15 pairs in 30 evenly spaced levels, with constant pairing

A grain has 30 twofold levels at ε₁, …, ε₃₀ = 0, 1, …, 29. With b_i† creating a pair in level i and n_i = b_i†b_i = 0 or 1, H = Σ 2ε_i n_i − Σ G_ij b_i†b_j, where G_ij = 0.8 for all i and j. Bound the lowest energy E of 30 electrons that are all paired (1.6×10⁸ states).

Bounds are rounded outwards (lower ones down, upper ones up). Gaps come from the printed numbers.

The best single filling of 15 levels gives E ≤ 210 − 12 = 198. Second-order perturbation theory lowers that by 0.8²/2 + 0.8²/4 + 0.8²/4 + 0.8²/6 + … (225 terms) ≈ 6.497, to 191.503, which the bounds below show to be over E. ⟨H⟩ is linear in the positive matrix P_ij = ⟨b_i†b_j⟩ of trace 15, and a single pair's energies are ≥ −6.34, 0.81, 2.97, 5.06, …, so E ≥ 15·(−6.34) = −95.10. Yang's cap of 15·16/30 = 8 on P's eigenvalues gives E ≥ 8·(−6.34) + 7·0.81 ≥ −45.05.

Projected BCS gives E ≤ 155.796, a gain of 42.204 on the single filling, and gaps are shares of that. Minimizing ⟨H⟩ under more and more conditions that every state obeys (⪰ 0 marks a Gram matrix) gives lower bounds:
(1) P ⪰ 0, ⟨n_i⟩ ≤ 1 and Σ⟨n_i⟩ = 15 (465 moments, 0.4 s): E ≥ −54.962, gap 499%. This optimum has |P(1,2)| = 1.00, above √((1 − ⟨n₁⟩)(1 − ⟨n₂⟩)) = √((1 − 1.00)(1 − 1.00)), which (2) forbids.
(2) Holes, ⟨b_i b_j†⟩ ⪰ 0 (465 moments, 0.4 s): E ≥ 72.858, gap 197%.
(3) Positive density matrices for all 435 sets of two levels (900 moments, 2 s): E ≥ 72.858, no gain to these digits.
(4) ⟨n_i n_j⟩ ⪰ 0 and Σ_j ⟨n_i n_j⟩ = 15⟨n_i⟩ (900 moments, 2 s): E ≥ 154.539, gap 3.0%.
(5) The 60 matrices ⟨m b_i†b_j + (1 − m) b_j b_i†⟩ ⪰ 0, with m = n_k or 1 − n_k and i, j ≠ k (900 moments, 4 s): E ≥ 154.539, no gain to these digits.
At (5), dropping (2) gives 154.339, (3) gives 77.087 and (4) gives 122.400.

Some of the moments at some of these optima (uncertified), beside the trial states':
optimum | (1) | (2) | (4) | projected BCS
⟨n₁⟩ | 1.00 | 0.70 | 0.92 | 0.92
⟨n₁₂⟩ | 0.61 | 0.50 | 0.69 | 0.69
⟨n₁₃⟩ | 0.51 | 0.50 | 0.65 | 0.64
⟨n₁₄⟩ | 0.42 | 0.50 | 0.59 | 0.58
⟨n₁₅⟩ | 0.36 | 0.50 | 0.53 | 0.53
⟨n₁₆⟩ | 0.31 | 0.50 | 0.47 | 0.47
⟨n₁₇⟩ | 0.27 | 0.50 | 0.41 | 0.42
⟨n₁₈⟩ | 0.24 | 0.50 | 0.35 | 0.36
⟨n₁₉⟩ | 0.21 | 0.50 | 0.31 | 0.31
⟨n₃₀⟩ | 0.08 | 0.30 | 0.08 | 0.08
P(15,1) | 0.60 | 0.39 | 0.13 | 0.14
P(15,14) | 0.39 | 0.50 | 0.27 | 0.26
P(15,16) | 0.34 | 0.50 | 0.29 | 0.26
P(15,17) | 0.31 | 0.50 | 0.28 | 0.26
P(15,30) | 0.17 | 0.39 | 0.13 | 0.14
P's top eigenvalue | 15.00 | 14.06 | 5.22 | 5.23

In all, E is 154.539 to 155.796, with the lower bound from step (4), whose own certificate isn't printed. Other sectors are bounded by separate runs of step (5) and of the trial states. A single electron added to level 16 blocks it and brings ε = 15, for an energy of 178.189 to 179.521, while 15 pairs have 154.539 to 155.796 and 16 have 183.933 to 185.181. The first minus the mean of the other two, an odd–even difference, is 7.700 to 10.285, so an unpaired electron in this level costs energy.